Four spins coupled to two boson modes

X and Z are Pauli matrices, a string is a product of them, and a₁ and a₂ annihilate bosons. Enclose the lowest eigenvalue E₀ of
  (a) H = Z₃Z₄ − 2X₁ − X₂ − 3X₃ − 3X₄ + 2a₁†a₁ + (a₁ + a₁†)(2Z₁ + Z₂) + a₂†a₂ + (a₂ + a₂†)(Z₁ + Z₂ + Z₃ + Z₄)
  (b) H = Z₃Z₄ − X₁ − 2X₂ − X₃ − 4X₄ + 4a₁†a₁ + (a₁ + a₁†)(2Z₁ + Z₂) + a₂†a₂ + (a₂ + a₂†)(2Z₁ + 2Z₂ + 2Z₃ + Z₄)
  (c) H = Z₃Z₄ − 2X₁ − 4X₂ − 3X₃ − 3X₄ + 4a₁†a₁ + (a₁ + a₁†)(Z₁ + Z₂) + 2a₂†a₂ + (a₂ + a₂†)(Z₁ + 2Z₂ + 2Z₃ + 2Z₄)

Bounds are rounded outwards (lower ones down, upper ones up). Percentages come from the rounded numbers as printed.

(a) A mode of frequency ω that couples to a spin operator Q has ωa†a + (a + a†)Q = ω(a + Q/ω)†(a + Q/ω) − Q²/ω. The first term is nonnegative, and is dropped. Here Q²/ω is
  (2Z₁ + Z₂)²/2 = 5/2 + 2Z₁Z₂, for a₁
  (Z₁ + Z₂ + Z₃ + Z₄)²/1 = 4 + 2Z₁Z₂ + 2Z₁Z₃ + 2Z₁Z₄ + 2Z₂Z₃ + 2Z₂Z₄ + 2Z₃Z₄, for a₂
so H ≥ −13/2 + K, with K = −Z₃Z₄ − 2X₁ − X₂ − 3X₃ − 3X₄ − 4Z₁Z₂ − 2Z₁Z₃ − 2Z₁Z₄ − 2Z₂Z₃ − 2Z₂Z₄. On any set of mutually anticommuting strings P, Σ⟨P⟩² ≤ 1, because the operator Σ⟨P⟩P has the mean Σ⟨P⟩² and squares to that same number. These inequalities can be added with weights. The weighted sets
  6 × {X₁, Z₁Z₂}
  2 × {X₂, Z₁Z₂}
  4 × {X₃, Z₁Z₃}
  1 × {X₂, Z₂Z₃}
  3 × {X₃, Z₂Z₃}
  4 × {X₄, Z₁Z₄}
  4 × {X₄, Z₂Z₄}
  1 × {Z₃Z₄, X₃}
  1 × {Z₃Z₄, X₄}
add up to 2⟨Z₃Z₄⟩² + 6⟨X₁⟩² + 3⟨X₂⟩² + 8⟨X₃⟩² + 9⟨X₄⟩² + 8⟨Z₁Z₂⟩² + 4⟨Z₁Z₃⟩² + 4⟨Z₁Z₄⟩² + 4⟨Z₂Z₃⟩² + 4⟨Z₂Z₄⟩² ≤ 26. By Cauchy–Schwarz, with each squared coupling divided by its coefficient in that sum,
  ⟨K⟩² ≤ 26·(1/2 + 4/6 + 1/3 + 9/8 + 9/9 + 16/8 + 4/4 + 4/4 + 4/4 + 4/4) = 1001/4,
so E₀ ≥ −13/2 − √1001/2 ≥ −22.3193.

For an upper bound, give the spins (⟨Z⟩, ⟨X⟩) = (−0.96, 0.28), (−1, 0), (−0.96, 0.28), (−0.96, 0.28), so that ⟨Q⟩ is −2.92 for a₁ and −3.88 for a₂. A coherent state with a = −⟨Q⟩/ω adds −⟨Q⟩²/ω, and ⟨H⟩ = (−0.96)·(−0.96) − 2·0.28 − 3·0.28 − 3·0.28 − 0.5·8.5264 − 15.0544 = −20.636.

Hence −22.3193 ≤ E₀ ≤ −20.636, a gap of 8.2% of the trial energy's depth below the mean over all spin states with no bosons (at 0).

(b) Here Q²/ω is
  (2Z₁ + Z₂)²/4 = 5/4 + Z₁Z₂, for a₁
  (2Z₁ + 2Z₂ + 2Z₃ + Z₄)²/1 = 13 + 8Z₁Z₂ + 8Z₁Z₃ + 4Z₁Z₄ + 8Z₂Z₃ + 4Z₂Z₄ + 4Z₃Z₄, for a₂
so H ≥ −57/4 + K, with K = −3Z₃Z₄ − X₁ − 2X₂ − X₃ − 4X₄ − 9Z₁Z₂ − 8Z₁Z₃ − 4Z₁Z₄ − 8Z₂Z₃ − 4Z₂Z₄. The weighted sets
  3 × {X₁, Z₁Z₂}
  3 × {X₂, Z₁Z₂}
  1 × {X₁, Z₁Z₃}
  4 × {X₃, Z₁Z₃}
  5 × {X₂, Z₂Z₃}
  3 × {X₄, Z₁Z₄}
  3 × {X₄, Z₂Z₄}
  2 × {Z₃Z₄, X₄}
add up to 2⟨Z₃Z₄⟩² + 4⟨X₁⟩² + 8⟨X₂⟩² + 4⟨X₃⟩² + 8⟨X₄⟩² + 6⟨Z₁Z₂⟩² + 5⟨Z₁Z₃⟩² + 3⟨Z₁Z₄⟩² + 5⟨Z₂Z₃⟩² + 3⟨Z₂Z₄⟩² ≤ 24. By Cauchy–Schwarz,
  ⟨K⟩² ≤ 24·(9/2 + 1/4 + 4/8 + 1/4 + 16/8 + 81/6 + 64/5 + 16/3 + 64/5 + 16/3) = 6872/5,
so E₀ ≥ −51.3230.

For an upper bound, give the spins (⟨Z⟩, ⟨X⟩) = (1, 0), (1, 0), (1, 0), (0.96, 0.28), so that ⟨Q⟩ is 3 for a₁ and 6.96 for a₂. Then ⟨H⟩ = 0.96 − 4·0.28 − 0.25·9 − 48.4416 = −50.8516.

Hence −51.3230 ≤ E₀ ≤ −50.8516, a gap of 0.93% of the trial energy's depth below the mean over all spin states with no bosons (at 0).

(c) Here Q²/ω is
  (Z₁ + Z₂)²/4 = 1/2 + (1/2)Z₁Z₂, for a₁
  (Z₁ + 2Z₂ + 2Z₃ + 2Z₄)²/2 = 13/2 + 2Z₁Z₂ + 2Z₁Z₃ + 2Z₁Z₄ + 4Z₂Z₃ + 4Z₂Z₄ + 4Z₃Z₄, for a₂
so H ≥ −7 + K, with K = −3Z₃Z₄ − 2X₁ − 4X₂ − 3X₃ − 3X₄ − (5/2)Z₁Z₂ − 2Z₁Z₃ − 2Z₁Z₄ − 4Z₂Z₃ − 4Z₂Z₄. The weighted sets
  5 × {X₁, Z₁Z₂}
  1 × {X₁, Z₁Z₃}
  3 × {X₃, Z₁Z₃}
  8 × {X₂, Z₂Z₃}
  4 × {X₄, Z₁Z₄}
  4 × {X₂, Z₂Z₄}
  4 × {X₄, Z₂Z₄}
  6 × {Z₃Z₄, X₃}
add up to 6⟨Z₃Z₄⟩² + 6⟨X₁⟩² + 12⟨X₂⟩² + 9⟨X₃⟩² + 8⟨X₄⟩² + 5⟨Z₁Z₂⟩² + 4⟨Z₁Z₃⟩² + 4⟨Z₁Z₄⟩² + 8⟨Z₂Z₃⟩² + 8⟨Z₂Z₄⟩² ≤ 35. By Cauchy–Schwarz,
  ⟨K⟩² ≤ 35·(9/6 + 4/6 + 16/12 + 9/9 + 9/8 + (25/4)/5 + 4/4 + 4/4 + 16/8 + 16/8) = 3605/8,
so E₀ ≥ −28.2280.

For an upper bound, give the spins (⟨Z⟩, ⟨X⟩) = (0.96, 0.28), (0.96, 0.28), (0.96, 0.28), (0.96, 0.28), so that ⟨Q⟩ is 1.92 for a₁ and 6.72 for a₂. Then ⟨H⟩ = 0.96·0.96 − 2·0.28 − 4·0.28 − 3·0.28 − 3·0.28 − 0.25·3.6864 − 0.5·45.1584 = −25.9392.

Hence −28.2280 ≤ E₀ ≤ −25.9392, a gap of 8.8% of the trial energy's depth below the mean over all spin states with no bosons (at 0).